A particle in a polyomino of 15 squares

· · A B ·
· C D E F
G H I J K
L M N O ·

A to O are unit squares. Bound the lowest eigenvalue λ of the continuum −∇² in the lettered region, with ψ = 0 on its walls. How much does λ rise when one square is removed?

Bounds, including those on each rise, are rounded outwards (lower ones down, upper ones up). Gaps and rises come from the printed bounds.

Enlarging the region lowers λ, so the enclosing 5×4 box gives λ ≥ π²(1/25 + 1/16) ≥ 1.011. Rounding it into a disc of the same area 15 also lowers it (Faber–Krahn), so λ ≥ 2.4048²π/15 ≥ 1.211. Along a wall-to-wall chord of length ℓ, the kinetic energy is at least π²/ℓ² per unit probability. Summed over the axis-parallel chords through a point, 1/ℓ² is 1/25 + 1/16 = 41/400 in I and J; 1/16 + 1/16 = 1/8 in D, E, N and O; 1/25 + 1/9 = 34/225 in H; 1/16 + 1/9 = 25/144 in C and M; 1/25 + 1/4 = 29/100 in G and K; 1/16 + 1/4 = 5/16 in A, B, F and L. So λ ≥ 41π²/400 ≥ 1.011.

The inscribed 3×3 rectangle CDEHIJMNO gives λ ≤ 2π²/9 ≤ 2.194. A better trial state mixes the normalized ground states of four rectangles, each extended by zero: u₁ on CDEHIJMNO (3×3, level 2.194), u₂ on ABDEIJNO (2×4, level 3.085), u₃ on CDEFHIJK (4×2, level 3.085) and u₄ on GHIJLMNO (4×2, level 3.085). Where they overlap, (∫uᵢuⱼ, ∫∇uᵢ·∇uⱼ) is (0.722, 1.24) for u₁u₂, u₁u₃ and u₁u₄; (0.720, 0.889) for u₂u₃; (0.360, 0.445) for u₂u₄; (0.240, −0.533) for u₃u₄. These are rounded to the safe side, and ψ = 7u₁ + 6u₂ + 10u₃ + 9u₄ has ∫ψ² ≥ 687.18 and ∫|∇ψ|² ≤ 1269.751, so λ ≤ 1.848.

Hersch's method gives each shared edge its own number p, and adds p∫ψ² over that edge to the energy on one side and −p∫ψ² on the other, which changes nothing in total. Each square then separates into intervals with these Robin coefficients at their ends (∞ at walls), and λ is at least the lowest square's level. The table gives each interval's two coefficients and its ground state, with rounded constants and coordinates measured within the square, and adds up the exact levels, each rounded down.

square | x ends: ground state | y ends: ground state | level ≥
A | (∞, 0.09): sin(1.63x) | (−1.37, ∞): sinh(1.09(1−y)) | 2.644 − 1.196 = 1.448
B | (−0.09, ∞): sin(1.51(1−x)) | (−1.26, ∞): sinh(0.907(1−y)) | 2.284 − 0.822 = 1.462
C | (∞, −0.87): sin(0.616x) | (−0.61, ∞): sin(1.04(1−y)) | 0.380 + 1.082 = 1.462
D | (0.87, 0.14): cos(0.913x − 0.76) | (−0.22, 1.37): sin(0.779(1−y) + 0.52) | 0.834 + 0.606 = 1.440
E | (−0.14, 1.29): sin(0.831(1−x) + 0.57) | (−0.09, 1.26): cos(0.865y + 0.10) | 0.691 + 0.748 = 1.439
F | (−1.29, ∞): sinh(0.960(1−x)) | (−0.04, ∞): sin(1.54(1−y)) | −0.923 + 2.386 = 1.463
G | (∞, −1.59): sinh(1.41x) | (0.54, ∞): sin(1.85(1−y)) | −1.993 + 3.438 = 1.445
H | (1.59, −0.42): sin(0.599x + 0.36) | (0.58, 0.61): cos(1.04y − 0.51) | 0.358 + 1.080 = 1.438
I | (0.42, 0.26): cos(0.799x − 0.48) | (0.69, 0.22): cos(0.897y − 0.66) | 0.638 + 0.803 = 1.441
J | (−0.26, 1.34): sin(0.730(1−x) + 0.50) | (1.11, 0.09): cos(0.955y − 0.86) | 0.532 + 0.911 = 1.443
K | (−1.34, ∞): sinh(1.05(1−x)) | (∞, 0.04): sin(1.60y) | −1.093 + 2.546 = 1.453
L | (∞, −0.93): sin(0.455x) | (∞, −0.54): sin(1.12y) | 0.207 + 1.259 = 1.466
M | (0.93, −0.3): sin(0.538x + 0.52) | (∞, −0.58): sin(1.08y) | 0.289 + 1.159 = 1.448
N | (0.3, 0.32): cos(0.768x − 0.37) | (∞, −0.69): sin(0.935y) | 0.589 + 0.874 = 1.463
O | (−0.32, ∞): sin(1.34(1−x)) | (∞, −1.11): sinh(0.581y) | 1.783 − 0.338 = 1.445

Hence λ ≥ 1.438, set by H. Subdividing tightens this. Each row below uses the optimal p on its grid for the lower bound, and Rayleigh–Ritz with piecewise biquadratic functions for the upper one. Graded parts grow as 1:3:5:… from both ends.

parts per side | numbers p | functions | lower | upper | gap/upper | time
1 | 21 | 43 | 1.445 | 1.571 | 8.0% | 9 ms
2 equal | 102 | 205 | 1.494 | 1.558 | 4.1% | 20 ms
4 equal | 444 | 889 | 1.523 | 1.553 | 1.9% | 60 ms
8 equal | 1848 | 3697 | 1.537 | 1.551 | 0.90% | 0.2 s
8 graded | 1848 | 3697 | 1.5426 | 1.5497 | 0.46% | 0.2 s
16 graded | 7536 | 15073 | 1.5474 | 1.5494 | 0.13% | 1.1 s

The certificate's 1.438 closes 67% of the gap between Faber–Krahn's 1.211 and the upper bound 1.5494.

Removing a square can only raise λ. The same method encloses the new level, here for seven of the squares, favouring the well-occupied ones, beside the (uncertified) probability that each held before. Rises are measured from [1.5474, 1.5494].

removed | probability | lower | upper | rise
A | 1.5% | 1.740 | 1.744 | 12% to 13%
C | 3.2% | 1.989 | 1.995 | 28% to 29%
D | 15% | 2.762 | 2.769 | 78% to 79%
E | 12% | 2.251 | 2.257 | 45% to 46%
I | 25% | 3.545 | 3.561 | 128% to 131%
J | 15% | 2.553 | 2.561 | 64% to 66%
N | 6.5% | 2.140 | 2.147 | 38% to 39%